Whole electrons as constraints: quartet PdO⁺ as its bond stretches, (13e, 9o)

The bond length is set to r = 1.79, 3, 3.6 and 4.5 Å. At each point H is the Coulomb Hamiltonian of 13 electrons in the 9 active orbitals of a ⁴A₂ CASSCF/def2-SVP (core potential on Pd) solution, with 6 inner orbitals (4 a₁, 1 b₁, 1 b₂) kept full. This finite model is defined by its integrals in double precision, and its lower bounds say nothing about the continuum.

The active orbitals are rotated to diagonalize their Löwdin population on one side of the bond, A (Pd), assigned to A if that exceeds ½, and made natural within each side. At 4.5 Å, A has orbitals 1, 2, 3 and 4 of these (C2v labels), where outer means beyond the valence shells:
1 (a₂): Pd 4dδ
2 (b₁): Pd 4dπ
3 (b₂): Pd 4dπ
4 (a₁): Pd 4dσ
5 (a₁): σ on O; O 2s 77%, O 2p 21%
6 (a₁): σ on O; O 2p 79%, O 2s 21%
7 (b₁): O 2pπ
8 (b₂): O 2pπ
9 (a₁): outer O pσ

E(r) is H's lowest quartet eigenvalue, in millihartree (mEh) from −201.511 hartree, and the stretching energy is E(4.5 Å) − E(1.79 Å). Do the density-matrix lower bounds share out fractions of an electron, and what does it buy to forbid that?

Energy bounds are rounded outwards (lower ones down, upper ones up). The gaps and percentages that follow come from the printed numbers.

⟨H⟩ is linear in the one- and two-electron density matrices (the moments), so its minimum under conditions that every state obeys is a lower bound, here certified in interval arithmetic. The minimizing moments are called the optimum. With annihilators a, occupations n = a†a and their total N, ⟨B†B⟩ ≥ 0 for any linear combination B of monomials aa (D), a†a† (Q) or a†a (G). For aaa (T1) or a†aa (T2), the three-electron terms cancel in ⟨B†B + BB†⟩ ≥ 0. T2′ is ⟨B†B + CC†⟩ ≥ 0, where C is of type a†aa and B adds single annihilators to it. The moments are averaged over the quartet (Ψ's below, too), and obey the sum rules ⟨S²⟩ = 15/4 and ⟨X(N − 13)⟩ = 0 for X = 1 or a†a.

A count K, meaning a sum of occupations with integer coefficients, has integer eigenvalues, so ⟨(K − j)(K − j − 1)⟩ ≥ 0 for every whole j. This cut is linear in the moments. It says that if ⟨K⟩ has the fractional part f, then K's variance is at least f(1 − f), where G only asks for 0.

Full CI gives a numerically exact trial state Ψ, and a stretching energy of 13.736 mEh. Each lower bound below is followed by its gap to the trial energy, as a share of that. N_A counts the active electrons on A, and is listed by its mean and variance (rounded and uncertified).
r | E ≤ | N_A in Ψ | E ≥ by DQG | its N_A | E ≥ by DQG+T1+T2′ | its N_A
1.79 Å | −0.11 | 7.217, 0.431 | −13.96 (101%) | 7.191, 0.399 | −3.52 (25%) | 7.199, 0.421
3 Å | 3.106 | 7.006, 0.006 | 0.47 (19%) | 7.006, 0.008 | 3.053 (0.39%) | 7.006, 0.006
3.6 Å | 9.567 | 7.001, 0.001 | 7.823 (13%) | 7.002, 0.002 | 9.540 (0.20%) | 7.001, 0.001
4.5 Å | 13.626 | 7.000, 0.000 | 12.180 (11%) | 7.000, 0.000 | 13.604 (0.16%) | 7.000, 0.000
At 4.5 Å neither optimum clearly breaks the cut for N_A, but other counts can still be too sharp. (A's number of orbitals is 4 at 4.5 Å but 5 at 1.79 Å, which shifts N_A between rows by itself.)

At 4.5 Å, Ψ has the leading weights |222122110⟩ 0.994, |222120112⟩ 0.0045, |222121111⟩ 0.0011 (digits are occupations), and the mean occupations 2.00, 2.00, 2.00, 1.00, 2.00, 1.99, 1.00, 1.00, 0.01. The DQG optimum has 2.00, 2.00, 2.00, 1.00, 2.00, 1.99, 1.00, 1.00, 0.01. A search over coefficients 0 and ±1 now adds, at first one at a time, cuts that are violated by over 0.001 (n with no arrow counts both spins). Each line describes the optimum under the cuts above it, only the first few are shown, and a sum marked ≈ was taken before rounding. From DQG, each line's cut is the best of up to six tried.

From DQG, where E ≥ 12.180:
K = n₄↑ + n₅↑ + n₆↑ + n₉↑ has the mean 2.4996 and the variance 0.2475, below 0.4996×0.5004 = 0.2500 (in Ψ, 2.5000 and 0.2509). Imposing ⟨(K − 2)(K − 3)⟩ ≥ 0 gains next to nothing.
K = n₆↑ + n₇↓ + n₉↑ has the mean 1.4997 and the variance 0.2483, below 0.4997×0.5003 = 0.2500 (in Ψ, 1.5000 and 0.2511). Imposing ⟨(K − 1)(K − 2)⟩ ≥ 0 gives E ≥ 12.241, with 4.2% of the gap closed so far.
K = n₅↑ + n₆↑ + n₈↓ + n₉↑ has the mean 2.4992 and the variance 0.2480, below 0.4992×0.5008 = 0.2500 (in Ψ, 2.5000 and 0.2511). Imposing ⟨(K − 2)(K − 3)⟩ ≥ 0 gives E ≥ 12.354, with 12% of the gap closed so far.
K = n₅ + n₆ + n₉ has the mean 3.9966 and the variance 0.0016, below 0.9966×0.0034 = 0.0034 (in Ψ, 3.9999 and 0.0001). Imposing ⟨(K − 3)(K − 4)⟩ ≥ 0 gives E ≥ 12.449, with 19% of the gap closed so far.
K = n₄ + n₉↑ has the mean 1.0062 and the variance 0.0038, below 0.0062×0.9938 = 0.0062 (in Ψ, 1.0051 and 0.0051). Imposing ⟨(K − 1)(K − 2)⟩ ≥ 0 gives E ≥ 12.459, with 19% of the gap closed so far.

At 3 Å, the orbitals are 1 [Pd 4dδ, a₂], 2 [Pd 4dπ, b₁], 3 [Pd 4dπ, b₂], 4 [Pd 4dσ, a₁], 5 [σ on O, a₁], 6 [σ on O, a₁], 7 [O 2pπ, b₁], 8 [O 2pπ, b₂] and 9 [outer O pσ, a₁], with the first 4 on A. Ψ has the leading weights |222122110⟩ 0.985, |222221110⟩ 0.0057, |222120112⟩ 0.0056, |222121111⟩ 0.0018, and the mean occupations 2.00, 2.00, 2.00, 1.01, 2.00, 1.98, 1.00, 1.00, 0.01. The DQG optimum has 2.00, 1.99, 1.99, 1.02, 2.00, 1.97, 1.01, 1.01, 0.02.

From DQG, where E ≥ 0.47:
K = n₅ + n₆ + n₉ has the mean 3.9841 and the variance 0.0130, below 0.9841×0.0159 = 0.0156 (in Ψ, 3.9930 and 0.0073). Imposing ⟨(K − 3)(K − 4)⟩ ≥ 0 gives E ≥ 0.52, with 1.9% of the gap closed.
K = n₄↑ + n₉↑ − n₉↓ has the mean 0.5112 and the variance 0.2475, below 0.5112×0.4888 = 0.2499 (in Ψ, 0.5035 and 0.2525). Imposing ⟨K(K − 1)⟩ ≥ 0 gives E ≥ 0.53, with 2.3% of the gap closed so far.

The lower bounds after up to 24 such cuts each (at most 12 a round), with the share of each gap that the cut for N_A alone closes, and that all of them close (– if the search found none violated by over 0.001 at the start, or there was no gap):
r | DQG and cuts | N_A alone | all cuts | DQG+T1+T2′ and cuts | N_A alone | all cuts
1.79 Å | −13.95 (101%) | – | 0.1% | −3.52 (25%) | – | –
3 Å | 0.57 (18%) | – | 3.8% | 3.053 (0.39%) | – | –
3.6 Å | 8.131 (10%) | – | 18% | 9.540 (0.20%) | – | –
4.5 Å | 12.629 (7.3%) | – | 31% | 13.604 (0.16%) | – | –

At 4.5 Å, DQG with cuts (30 s, the whole search included) is still looser than DQG+T1+T2′ without (13 s). In this orbital space the stretching energy is at least 12.180 − (−0.11) = 12.29 mEh by DQG, and at least 13.604 − (−0.11) = 13.714 by DQG+T1+T2′.